Temple and Schur bounds for Cu₂Fe₂ as a butterfly

Sites 1, 2 are Cu²⁺ (s = 1/2); sites 3, 4 are Fe³⁺ (s = 5/2). H = Σ J Sᵢ·Sⱼ over 5 bonds (model values, cm⁻¹):
J = 60 on 1–2
J = 44 on 2–4
J = 40 on 1–3, 1–4
J = 30 on 2–3
Bound E(S), the lowest energy of total spin S, and find the ground state's spin.

Bounds are rounded outwards (lower ones down, upper ones up), and the squared elements w and the terms of Schur's sum are rounded up. Errors and differences come from the printed numbers.

With S(…) summing spins, H is H₀ = 60 S₁·S₂ + 40 S(1,2)·S(3,4) plus V = −10 S₂·S₃ + 4 S₂·S₄. If S(1,2) and S(3,4) have spins a and b, H₀ has Kambe's levels ε = 10 a(a+1) − 20 b(b+1) + 20 S(S+1) − 45. Piece by piece,
  −10 S₂·S₃ ≥ −10×(1/2)×(5/2) = −12.5
  4 S₂·S₄ ≥ −4×(1/2)×(5/2 + 1) = −7
So V ≥ −12.5 − 7 = −19.5.

By Weyl, a sector's nth level is at least its nth ε − 19.5; ρ is this bound for n = 2. Its first Kambe state has ⟨H⟩ = η ≥ E, where each bond of V adds J × projection factors × the dot product of the groups it joins. V's squared elements w to other states follow from 6j symbols, and only nonzero ones are listed. Temple gives E ≥ η − Σw/(ρ − η) if η < ρ. The Schur complement gives E ≥ L if L < ρ and Σ w/(ε − 19.5 − L) ≤ η − L.

S = 4, 4 multiplets: (a, b) = (1, 5) at ε = −225, (0, 4) at −45, (1, 4) at −25, (1, 3) at 135.
  η = −225 − 10×(1/2)×(1/2)×(−6) + 4×(1/2)×(1/2)×(−6) = −216, and ρ = −64.5.
  To (0, 4) at −45: w = (−10 − 4)²×55/144 < 74.862
  To (1, 4) at −25: w = (−10 − 4)²×11/36 < 59.889
  Temple: E ≥ −216 − 134.751/151.5 ≥ −216.890.
  Schur: L = −216.839 works, as 74.862/152.339 + 59.889/172.339 ≤ 0.49142 + 0.34751 = 0.83893 ≤ 0.839.

S = 3, 4 multiplets: (a, b) = (1, 4) at ε = −185, (0, 3) at −45, (1, 3) at −25, (1, 2) at 95.
  η = −185 − 10×(1/2)×(1/2)×(−5) + 4×(1/2)×(1/2)×(−5) = −177.5, and ρ = −64.5.
  To (0, 3) at −45: w = (−10 − 4)²×5/7 = 140
  To (1, 3) at −25: w = (−10 − 4)²×15/28 = 105
  Temple: E ≥ −177.5 − 245/113 ≥ −179.669.
  Schur: L = −179.496 works, as 140/114.996 + 105/134.996 ≤ 1.2175 + 0.7779 = 1.9954 ≤ 1.996.

Diagonalization certifies −216.77380 ≤ E(4) ≤ −216.77379. Errors from that upper end, relative to η − E ≈ −216 + 216.77379 = 0.77379, with Schur and Ritz keeping the lowest Kambe states exactly:
  Weyl: ≥ −244.5 (3583%)
  Temple: ≥ −216.890 (15%)
  1 state: ≥ −216.839 (8.4%), ≤ −216 (100%)
  2 states: ≥ −216.816 (5.5%), ≤ −216.436 (44%)
  3 states: ≥ −216.77380 (<0.01%), ≤ −216.77378 (<0.01%)

For other spins Weyl gives E(2) ≥ −164.5 from (1, 3), E(1) ≥ −124.5 from (1, 2), E(0) ≥ −84.5 from (1, 1), and no less for the rest. So S = 4 is lowest, by between −179.496 + 216.77379 = 37.27779 and −177.5 + 216.7738 = 39.2738 cm⁻¹.